Glauber dynamics of a lattice gas on the square bilayer

Every site of the square bilayer (each site has 4 in-plane bonds and 1 interlayer bond) has a particle (●) or none (○). A configuration's weight has a factor 1/4 per in-plane bond with both ends occupied, 3 per interlayer bond with both ends occupied and 1/4 per particle. At rate 1 each site is redrawn given the rest. Bound the generator's least nonzero decay rate Δ, for all large periodic systems whose sides are multiples of 6 cells.

All bounds and ranges are rounded outwards (lower limits down, upper ones up). The percentage width comes from the printed bounds.

Dobrushin's bound. A one-site difference between two coupled copies heals at rate 1. It spreads to a neighbour no faster than its influence, the total variation by which it changes that neighbour's law. So Δ ≥ 1 − Σ influence. Throughout, outside neighbours are treated as independent, even if shared or adjacent, which only adds cases. A site's law, as one neighbour (the partner) changes, with one row for each value of its odds:
other neighbours | odds ●:○ without the partner | P(●) if the partner is ●, ○ | influence (decimals rounded up)
in-plane bond:
in-plane ●●●, interlayer ● | 3:256 | 3/1027, 3/259 | 0.0087
in-plane ●●●, interlayer ○ | 1:256 | 1/1025, 1/257 | 0.0030
in-plane ●●○, interlayer ● | 3:64 | 3/259, 3/67 | 576/17353
in-plane ●●○, interlayer ○ | 1:64 | 1/257, 1/65 | 192/16705
in-plane ●○○, interlayer ● | 3:16 | 3/67, 3/19 | 144/1273
in-plane ●○○, interlayer ○ | 1:16 | 1/65, 1/17 | 48/1105
in-plane ○○○, interlayer ● | 3:4 | 3/19, 3/7 | 36/133
in-plane ○○○, interlayer ○ | 1:4 | 1/17, 1/5 | 12/85
interlayer bond:
in-plane ●●●● | 1:1024 | 3/1027, 1/1025 | 0.0020
in-plane ●●●○ | 1:256 | 3/259, 1/257 | 512/66563
in-plane ●●○○ | 1:64 | 3/67, 1/65 | 128/4355
in-plane ●○○○ | 1:16 | 3/19, 1/17 | 32/323
in-plane ○○○○ | 1:4 | 3/7, 1/5 | 8/35
Here 1 − (4·36/133 + 1·8/35) is about −0.31, so it fails.

Pairs. Minus the generator is a sum H of projectors hₓ = 1 − (conditional average over site x), which commute unless adjacent, so H² ≥ H + Σ{h,h′} over bonds. Also {h,h′} ≥ −c(h + h′), with c the two sites' maximal correlation given the rest. The largest distinct values:
bond | their odds without each other | joint weights | c²
in-plane | 3:4, 3:4 | [[9,48], [48,64]] | 1728²/(57·112·57·112) = 1296/17689
interlayer | 1:4, 1:4 | [[3,4], [4,16]] | 32²/(7·20·7·20) = 64/1225
So the largest c on each bond equals the largest influence, and this gains nothing on Dobrushin.

The coefficient of h may depend on the other sites, which h leaves alone. An exact check shows {h,h′} + ah + a′h′ ≥ 0 with these a, listed by the site's odds without its partner, for partner ●, ○:
in-plane bond: 3:256 → 0.288, 0.008; 1:256 → 0.093, 0.003; 3:64 → 0.374, 0.03; 3:16 → 0.503, 0.093; 3:4 → 0.609, 0.178; 1:64 → 0.144, 0.011; 1:16 → 0.234, 0.041; 1:4 → 0.455, 0.119
interlayer bond: 1:1024 → −0.364, 0.408; 1:256 → −0.333, 0.36; 1:64 → −0.269, 0.306; 1:16 → −0.091, 0.219; 1:4 → 0.086, 0.323
Over its bonds, a site's a add up, for example, to 4·0.288 − 0.364 = 0.788 amid in-plane ●●●●, interlayer ●; 2·0.03 + 2·0.503 − 0.269 = 0.797 amid in-plane ●●○○, interlayer ●; 2·0.011 + 2·0.234 + 0.306 = 0.796 amid in-plane ●●○○, interlayer ○; 3·0.093 + 0.609 − 0.091 = 0.797 amid in-plane ●○○○, interlayer ●; 3·0.041 + 0.455 + 0.219 = 0.797 amid in-plane ●○○○, interlayer ○; 4·0.178 + 0.086 = 0.798 amid in-plane ○○○○, interlayer ●; 4·0.119 + 0.323 = 0.799 amid in-plane ○○○○, interlayer ○. The largest possible sum is 0.799, so Δ ≥ 0.201.

Clusters. A semidefinite program shares the products in H² among the bonds and the connected sets of k sites, so that each set's Σb{h,h′} + Σah is ≥ 0 for every boundary. Then Δ ≥ 1 − Σa, summed over the sets that contain a site.
k | shapes | boundary cases | Δ ≥ (each a constant) | Δ ≥ (each a depends on the neighbours) | unknowns in the latter | seconds
2 | 2 | 51 | fails (≈ −0.31) | 0.205 | 26 | 0.07
3 | 2 | 427 | fails (≈ −0.071) | 0.245 | 107 | 1
4 | 7 | 4042 | 0.144 | 0.282 | 299 | 77
Without the positive products of non-neighbours, k = 4 gives 0.268.

Upper bound. Δ ≤ ⟨H²⟩/⟨H⟩ for any test function. Take Σεₓuₓ, with u = 1, 0 on ●, ○ and ε changing sign across in-plane bonds only. With dₓ = hₓuₓ, the ratio is 1 + 2Σ_bonds Re(ε*ε′)⟨dd′⟩/Σ_sites |ε|²⟨d²⟩. Each average lies between its extremes over all boundary conditions of a surrounding patch:
patch | ⟨d²⟩ | ⟨dd′⟩ in-plane | ⟨dd′⟩ interlayer | Δ ≤
10 sites (0.04 s) | 0.061 to 0.178 | 0.0036 to 0.0246 | −0.041 to −0.0131 | 0.846
14 sites (0.08 s) | 0.091 to 0.172 | 0.0057 to 0.0241 | −0.0389 to −0.0133 | 0.791
20 sites (1 s) | 0.092 to 0.15 | 0.0099 to 0.0225 | −0.0318 to −0.0135 | 0.646
Per cell, the last is 1 + (−8·0.0099 − 2·0.0135)/(2·0.15). So 0.282 ≤ Δ ≤ 0.646, a width of 56% of the upper bound.